Casimir bounds for spins 1/2 on a pentagonal antiprism

All 10 sites have spin s = 1/2. H = Σ J Sᵢ·Sⱼ over 20 bonds:
J = 3 on 1–2, 1–5, 2–3, 3–4, 4–5, 6–7, 6–10, 7–8, 8–9, 9–10
J = 2 on 1–6, 1–7, 2–7, 2–8, 3–8, 3–9, 4–9, 4–10, 5–6, 5–10
Bound E₀, the lowest of its 1024 energies, by splitting H into solvable pieces.

Bounds are rounded outwards (lower ones down, upper ones up). Gaps, the slack and its shares come from the printed numbers.

If H is a sum of pieces, E₀ is at least the sum of their lowest eigenvalues. S(A) sums the spins on the sites A, so S(A)² = Σ s(s+1) + 2Σ Sᵢ·Sⱼ. Two such spins of sizes a and b, coupled to c (written a ⊗ b → c), have S(A)·S(B) = [c(c+1) − a(a+1) − b(b+1)]/2. Images are under the 20 symmetries generated by (2 5)(3 4)(6 7)(8 10), (1 2 3 4 5)(6 7 8 9 10) and (1 6 5 10 4 9 3 8 2 7).

Minimizing each bond, E₀ ≥ −10×3×(1/2)×(1/2 + 1) − 10×2×(1/2)×(1/2 + 1) = −37.5. That would need S₁·S(2,5,6,7) = −4×0.75 = −3, below its minimum −1.5.

A star is a site with some of its neighbours. A linear program shares the couplings among stars:
  S₁·S(2,5,6,7) ≥ −(1/2)×(2 + 1) = −1.5 [10 images]
  0.5 S₁·S(2,5) ≥ −0.5×(1/2)×(1 + 1) = −0.5 [10 images]
Pairs in several pieces get their full J: 2×1 + 2×0.5 = 3 on 1–2; 2×1 = 2 on 1–6 (and pairs equivalent by symmetry). So E₀ ≥ −10×1.5 − 10×0.5 = −20. No weights do better: ⟨Sᵢ·Sⱼ⟩ = −0.5 on 1–2, 1–5, 2–3, 3–4, 4–5, 6–7, 6–10, 7–8, 8–9, 9–10; −0.25 on 1–6, 1–7, 2–7, 2–8, 3–8, 3–9, 4–9, 4–10, 5–6, 5–10 obeys all such inequalities at this energy. But it makes S(1,2,7)² = 2.25 + 2×(−0.5 − 2×0.25) = 0.25, below its minimum 0.75.

Adding triangles:
  S₁·S(2,5) ≥ −(1/2)×(1 + 1) = −1 [10 images]
  0.5 S(1,2,7)² ≥ 0.5×(1/2)×(3/2) = 0.375 [10 images]
Pairs in several pieces get their full J: 3×1 = 3 on 1–2; 2×1 = 2 on 1–6 (and pairs equivalent by symmetry). Subtract the squares' s(s+1) terms, 15×0.75 = 11.25. So E₀ ≥ −10×1 + 10×0.375 − 11.25 = −17.5. Bicliques such as S(1,6)·S(5,7) gain nothing.

S(A)², S(B)² and S(A)·S(B) commute, so mixed pieces are solvable too, bonded or not:
  (3/25) S(1,2,6)·S(3,5,7,10) + (3/25) S(1,2,6)² + (3/200) S(3,5,7,10)² is least at 3/2 ⊗ 2 → 1/2: (3/25)×(−9/2) + (3/25)×(15/4) + (3/200)×6 = 0 [20 images]
  −(12/25) S₁·S(3,4,8,9,10) + (17/200) S(3,4,8,9,10)² is least at 1/2 ⊗ 1/2 → 1: −(12/25)×(1/4) + (17/200)×(3/4) = −9/160 [10 images]
  −(13/100) S₁·S(3,4,8,10) + (3/200) S(3,4,8,10)² is least at 1/2 ⊗ 2 → 5/2: −(13/100)×1 + (3/200)×6 = −1/25 [10 images]
  (9/20) S(1…5)² ≥ (9/20)×(1/2)×(3/2) = 27/80; likewise S(6…10)²
  −(6/25) S₁·S(3,4) + (3/50) S(3,4)² is least at 1/2 ⊗ 1 → 3/2: −(6/25)×(1/2) + (3/50)×2 = 0 [10 images]
  −(2/25) S₁·S₈ ≥ −(2/25)×(1/2)×(1/2) = −1/50; likewise S₁·S₁₀, S₂·S₆, S₂·S₉, S₃·S₇, S₃·S₁₀, S₄·S₆, S₄·S₈, S₅·S₇ and S₅·S₉
Pairs in several pieces get their full J: 9/10 + 2×6/25 + 3×17/100 + 9×3/25 + 3/100 = 3 on 1–2; 9/10 + 17/100 + 4×3/25 + 5×3/100 − 2×13/100 − 2×6/25 − 2×12/25 = 0 on 1–3; 2×6/25 + 4×17/100 + 6×3/25 + 4×3/100 = 2 on 1–6; 2×6/25 + 2×17/100 + 2×3/25 + 8×3/100 − 2/25 − 2×13/100 − 2×12/25 = 0 on 1–8; 8×3/25 − 2×12/25 = 0 on 1–9 (and pairs equivalent by symmetry). Subtract the squares' s(s+1) terms, (379/20)×(3/4) = 1137/80. So E₀ ≥ −10×9/160 − 10×1/25 + 2×27/80 − 10×1/50 − 1137/80 = −147/10.

Any state's mean energy bounds E₀ from above. A collinear state with 2, 4, 6, 8 down frustrates 1–5, 1–7, 2–8, 3–9, 5–10, 9–10 and gives −8×0.75 − 6×0.5 + 4×0.5 + 2×0.75 = −5.5. In a coupled state Sᵢ acts as gᵢS(A) (projection theorem), with g = 1 at first. Joining A to B adds the energy K times the product S(A)·S(B), where K = Σ J gᵢgⱼ over the bonds between them:
  Align S(2,6) to 1: g = 1/2.
  Align S(5,9) to 1: g = 1/2.
  S(5,9) with S₁₀, 1 ⊗ 1/2 → 1/2: product (0.75 − 2 − 0.75)/2 = −1, K = 2×(1/2) + 3×(1/2) = 2.5, energy −2.5; g scales by (2 − 1)/0.75 = 4/3 and −1/3.
  S₃ with S(5,9,10), 1/2 ⊗ 1/2 → 1: product (2 − 0.75 − 0.75)/2 = 0.25, K = 2×(2/3) = 4/3, energy 1/3; g scales by 1/2 and 1/2.
  S(3,5,9,10) with S₄, 1 ⊗ 1/2 → 1/2: product (0.75 − 2 − 0.75)/2 = −1, K = 3×(1/2) + 3×(1/3) + 2×(1/3) + 2×(−1/6) = 17/6, energy −17/6; g scales by (2 − 1)/0.75 = 4/3 and −1/3.
  S(3,4,5,9,10) with S₇, 1/2 ⊗ 1/2 → 1: product (2 − 0.75 − 0.75)/2 = 0.25, K = 0, energy 0; g scales by 1/2 and 1/2.
  S(3,4,5,7,9,10) with S₈, 1 ⊗ 1/2 → 1/2: product (0.75 − 2 − 0.75)/2 = −1, K = 2×(1/3) + 3×(1/2) + 3×(2/9) = 17/6, energy −17/6; g scales by (2 − 1)/0.75 = 4/3 and −1/3.
  S₁ with S(2,6), 1/2 ⊗ 1 → 1/2: product (0.75 − 0.75 − 2)/2 = −1, K = 3×(1/2) + 2×(1/2) = 2.5, energy −2.5; g scales by (0.75 − 1)/0.75 = −1/3 and 4/3.
  S(1,2,6) with S(3,4,5,7,8,9,10), 1/2 ⊗ 1/2 → 0: product (0 − 0.75 − 0.75)/2 = −0.75, K = 3×(−1/3)×(8/27) + 2×2×(−1/3)×(2/3) + 3×(4/9)×(2/3) + 2×(2/3)×(2/3) + 2×(8/27)×(2/3) + 3×(2/3)×(2/3) + 3×(−4/27)×(2/3) = 164/81, energy −41/27.
So E₀ ≤ −2×2.5 + 1/3 − 2×17/6 − 41/27 = −320/27, with S = 0.

method | certified E₀ | relative gap to −13.571
20 bonds | ≥ −37.500 | 176%
+ 110 stars | ≥ −20.000 | 47%
+ 10 triangles | ≥ −17.500 | 29%
+ 10 bicliques | ≥ −17.500 | 29%
62 pieces as above | ≥ −14.700 | 8.3%
best mixed pieces found (<0.1 s) | ≥ −14.593 | 7.5%
SDP, ⟨O†O⟩ ≥ 0 for O linear in the spins (5 moments, <0.1 s) | ≥ −22.839 | 68%
SDP, O quadratic (51 moments, <0.1 s) | ≥ −13.851 | 2.1%
collinear | ≤ −5.500 | 59%
coupled | ≤ −11.851 | 13%
diagonalization (blocks ≤ 90, <0.1 s) | −13.572 to −13.571 | 0

Uncertified ⟨Sᵢ·Sⱼ⟩, averaged over images, in the ground state (coupled state in brackets): −0.361 (−0.296) on 1–2, −0.137 (−0.148) on 1–6. The last split's slack, −13.571 + 14.7 = 1.129, divides among its pieces by how far their means in that state (from unrounded correlations) exceed their minima:
piece | mean | minimum | share with images
−0.48 S₁·S(3,4,8,9,10) + 0.085 S(3,4,8,9,10)² | −0.012 | −9/160 | 39%
0.12 S(1,2,6)·S(3,5,7,10) + 0.12 S(1,2,6)² + 0.015 S(3,5,7,10)² | 0.0118 | 0 | 21%
−0.13 S₁·S(3,4,8,10) + 0.015 S(3,4,8,10)² | −0.0203 | −0.04 | 17%
−0.24 S₁·S(3,4) + 0.06 S(3,4)² | 0.017 | 0 | 15%
−0.08 S₁·S₈ | −0.0128 | −0.02 | 6%
0.45 S(1…5)² | 0.3425 | 0.3375 | 1%
Rounding makes the shares total 99%.

Diagonalization finds S = 0 for the ground state. It puts other total spins, led by 1, above −11.902, so at least 1.669 higher.